Onsager's bound for Bh

In atomic units and in the continuum, 107 electrons around a fixed charge 107 have H = Σ (pᵢ²/2 − 107/rᵢ) + Σ 1/rᵢⱼ, with 5671 pairs. Bound the lowest energy E.

Final and intermediate bounds are rounded outwards (lower ones down, upper ones up), with their coefficients rounded in the safe direction. Gaps and percentages come from the printed numbers.

1. Bare shells. The repulsion is positive and can be dropped. The levels −11449/(2n²), with 2n² places each, fill as 2, 8, 18, 32, 47, so E ≥ −(11449/2)·(2 + 8/4 + 18/9 + 32/16 + 47/25) ≥ −56560.

2. Screened shells. Let v = δ/(e^(δr) − 1). Lowering the centrifugal 1/r² to v² + δv makes −107v solvable (Eckart), with levels −(107/n − nδ/2)²/2 for all ℓ < n. Once n²δ ≥ 214 a level counts as 0, which is higher. Their filled sum is at least
S = −(107 − δ/2)² − 4(107/2 − δ)² − 9(107/3 − 3δ/2)² − 16(107/4 − 2δ)² − (47/2)(21.4 − 5δ/2)² = −56558.06 + 11449δ/2 − 1883δ²/8.
A cloud with potential Q(1/r − v) turns p²/2 − 107/r into Q/107 of the screened operator plus 1 − Q/107 of the bare one, and each is filled separately.

3. Onsager's inequality. The kernel (1 − e^(−μr))/r < 1/r is positive definite, and completing its square about a potential u(r)/r with u(0) = 0 gives Σ 1/rᵢⱼ ≥ Σ u(rᵢ)/rᵢ − ½∫(u′² + u″²/μ²)dr − 107μ/2. For u = Q(1 − rv) the integral term is Q²(δ + δ³/(5μ²))(15 − π²)/36, and (15 − π²)/36 < 1/7. The best μ/δ is near (4Q²/3745)^(1/3). Here and below, the rows show the best Q from a scan of integers, and a few others.
Q = 53, μ = 1.4δ: E ≥ (53/107)S − (54/107)·56560 − (2809/7 + 2809/(35·1.4²) + 107·1.4/2)δ ≥ −56560 + 2318δ − 116.6δ², at least −45040 for δ = 9.9.
Q = 80, μ = 1.9δ: E ≥ (80/107)S − (27/107)·56560 − (6400/7 + 6400/(35·1.9²) + 107·1.9/2)δ ≥ −56560 + 3213δ − 176.0δ², at least −41900 for δ = 9.1.
Q = 107, μ = 2.3δ: E ≥ S − (11449/7 + 11449/(35·2.3²) + 107·2.3/2)δ ≥ −56560 + 3904δ − 235.4δ², at least −40380 for δ = 8.3.

4. A trial state. For this bound, take the filling 1s² 2p⁶ 2s² 3d¹⁰ 3s² 3p⁶ 4f¹⁴ 4s² 4p⁶ 4d¹⁰ 5g¹⁸ 5s² 5p⁶ 5d¹⁰ 5f¹¹, which needn't be the atom's own. Average over determinants and drop exchange. By Newton's theorem each pair repels by at most ⟨1/r⟩ of its later member, so each subshell sees a point charge Z* and can be hydrogenic. Within a nodeless one there is a further factor 1 − C(4n, 2n)/16ⁿ, at most 5/8 for 1s, 0.73 for 2p, 0.78 for 3d, 0.81 for 4f and 0.83 for 5g. Some combination of hydrogenic 4f and 5f is orthogonal to the 4f already chosen, and serves as 5f with energy at most −Z*²/50; likewise for 2s, 3s, 3p, 4s, 4p, 4d, 5s, 5p and 5d.
1s²: Z* = 107 − 5/16 = 106.6875, energy −2·106.6875²/2 ≤ −11382
2p⁶: Z* = 107 − 2 − 2.5·0.73 = 103.175, energy −6·103.175²/8 ≤ −7983
2s²: Z* = 107 − 8 − 0.5 = 98.5, energy −2·98.5²/8 ≤ −2425
3d¹⁰: Z* = 107 − 10 − 4.5·0.78 = 93.49, energy −10·93.49²/18 ≤ −4855
3s²: Z* = 107 − 20 − 0.5 = 86.5, energy −2·86.5²/18 ≤ −831
3p⁶: Z* = 107 − 22 − 2.5 = 82.5, energy −6·82.5²/18 ≤ −2268
4f¹⁴: Z* = 107 − 28 − 6.5·0.81 = 73.735, energy −14·73.735²/32 ≤ −2378
4s²: Z* = 107 − 42 − 0.5 = 64.5, energy −2·64.5²/32 ≤ −260
4p⁶: Z* = 107 − 44 − 2.5 = 60.5, energy −6·60.5²/32 ≤ −686
4d¹⁰: Z* = 107 − 50 − 4.5 = 52.5, energy −10·52.5²/32 ≤ −861
5g¹⁸: Z* = 107 − 60 − 8.5·0.83 = 39.945, energy −18·39.945²/50 ≤ −574
5s²: Z* = 107 − 78 − 0.5 = 28.5, energy −2·28.5²/50 ≤ −32
5p⁶: Z* = 107 − 80 − 2.5 = 24.5, energy −6·24.5²/50 ≤ −72
5d¹⁰: Z* = 107 − 86 − 4.5 = 16.5, energy −10·16.5²/50 ≤ −54
5f¹¹: Z* = 107 − 96 − 5 = 6, energy −11·6²/50 ≤ −7.9
The sum is −34668.9, and rounding up, E ≤ −34660.

Result: −40380 ≤ E ≤ −34660. Relative to the trial state's total binding, 34660, the gaps are 63.2% (no repulsion) and 16.5% (Onsager). Screening with Q = 107 closes 73.9% of the first gap.

Uncertified slack: at Q = 107 and δ = 8.3 the true one-particle levels are 1s² −5289, 2s² −1022, 2p⁶ −1016, 3s² −270, 3p⁶ −264, 3d¹⁰ −253, 4s² −52, 4p⁶ −47, 4d¹⁰ −37, 4f¹⁴ −22, 5s² −0.21, with 45 left near zero. They sum to about −24436, against S ≈ −25260, so step 2 loses 824. A numerical mean field with exchange gives −36735, which is 2075 below the trial bound. That leaves 2821 of the gap 5720 to Onsager's step and that estimate's own error.

Second case. Onsager's bound for Lv⁹⁺. 107 electrons around a fixed charge 116 have H = Σ (pᵢ²/2 − 116/rᵢ) + Σ 1/rᵢⱼ, with 5671 pairs.

1. Bare shells. The levels −6728/n², with 2n² places each, fill as 2, 8, 18, 32, 47, so E ≥ −6728·(2 + 8/4 + 18/9 + 32/16 + 47/25) ≥ −66480.

2. Screened shells. Their filled sum is at least
S = −(116 − δ/2)² − 4(58 − δ)² − 9(116/3 − 3δ/2)² − 16(29 − 2δ)² − (47/2)(23.2 − 5δ/2)² = −66472.64 + 6206δ − 1883δ²/8.

3. Onsager's inequality. The kernel (1 − e^(−μr))/r < 1/r is positive definite, and completing its square about a potential u(r)/r with u(0) = 0 gives Σ 1/rᵢⱼ ≥ Σ u(rᵢ)/rᵢ − ½∫(u′² + u″²/μ²)dr − 107μ/2. The best μ/δ is near (4Q²/3745)^(1/3).
Q = 53, μ = 1.4δ: E ≥ (53/116)S − (63/116)·66480 − (2809/7 + 2809/(35·1.4²) + 107·1.4/2)δ ≥ −66480 + 2318δ − 107.6δ², at least −54010 for δ = 11.
Q = 80, μ = 1.9δ: E ≥ (20/29)S − (9/29)·66480 − (6400/7 + 6400/(35·1.9²) + 107·1.9/2)δ ≥ −66480 + 3213δ − 162.4δ², at least −50590 for δ = 9.9.
Q = 107, μ = 2.3δ: E ≥ (107/116)S − (9/116)·66480 − (11449/7 + 11449/(35·2.3²) + 107·2.3/2)δ ≥ −66480 + 3904δ − 217.2δ², at least −48940 for δ = 9.
Q = 116, μ = 2.4δ: E ≥ S − (13456/7 + 13456/(35·2.4²) + 107·2.4/2)δ ≥ −66480 + 4088δ − 235.4δ², at least −48740 for δ = 8.7.

4. A trial state.
1s²: Z* = 116 − 5/16 = 115.6875, energy −2·115.6875²/2 ≤ −13383
2p⁶: Z* = 116 − 2 − 2.5·0.73 = 112.175, energy −6·112.175²/8 ≤ −9437
2s²: Z* = 116 − 8 − 0.5 = 107.5, energy −2·107.5²/8 ≤ −2889
3d¹⁰: Z* = 116 − 10 − 4.5·0.78 = 102.49, energy −10·102.49²/18 ≤ −5835
3s²: Z* = 116 − 20 − 0.5 = 95.5, energy −2·95.5²/18 ≤ −1013
3p⁶: Z* = 116 − 22 − 2.5 = 91.5, energy −6·91.5²/18 ≤ −2790
4f¹⁴: Z* = 116 − 28 − 6.5·0.81 = 82.735, energy −14·82.735²/32 ≤ −2994
4s²: Z* = 116 − 42 − 0.5 = 73.5, energy −2·73.5²/32 ≤ −337
4p⁶: Z* = 116 − 44 − 2.5 = 69.5, energy −6·69.5²/32 ≤ −905
4d¹⁰: Z* = 116 − 50 − 4.5 = 61.5, energy −10·61.5²/32 ≤ −1181
5g¹⁸: Z* = 116 − 60 − 8.5·0.83 = 48.945, energy −18·48.945²/50 ≤ −862
5s²: Z* = 116 − 78 − 0.5 = 37.5, energy −2·37.5²/50 ≤ −56
5p⁶: Z* = 116 − 80 − 2.5 = 33.5, energy −6·33.5²/50 ≤ −134
5d¹⁰: Z* = 116 − 86 − 4.5 = 25.5, energy −10·25.5²/50 ≤ −130
5f¹¹: Z* = 116 − 96 − 5 = 15, energy −11·15²/50 ≤ −49
The sum is −41995, and rounding up, E ≤ −41990.

Result: −48740 ≤ E ≤ −41990. Relative to the trial state's total binding, 41990, the gaps are 58.3% (no repulsion) and 16.1% (Onsager). Screening with Q = 116 closes 72.4% of the first gap.

Uncertified slack: at Q = 116 and δ = 8.7 the true one-particle levels are 1s² −6233, 2s² −1215, 2p⁶ −1209, 3s² −328, 3p⁶ −322, 3d¹⁰ −310, 4s² −67, 4p⁶ −62, 4d¹⁰ −52, 4f¹⁴ −34, 5s² −1.1, with 45 left near zero. They sum to about −29342, against S ≈ −30296, so step 2 loses 954. A numerical mean field with exchange gives −44465, which is 2475 below the trial bound. That leaves 3321 of the gap 6750 to Onsager's step and that estimate's own error.

Rescaling step 1 shows that a state with kinetic energy T has a nuclear attraction of at most 2√(66480T). In the state of energy E, T = −E ≥ 41990 by the virial theorem, and the repulsion is the attraction less 2T. That falls with T here, so ⟨Σ 1/rᵢⱼ⟩ ≤ 2√(66480·41990) − 2·41990 ≤ 21700.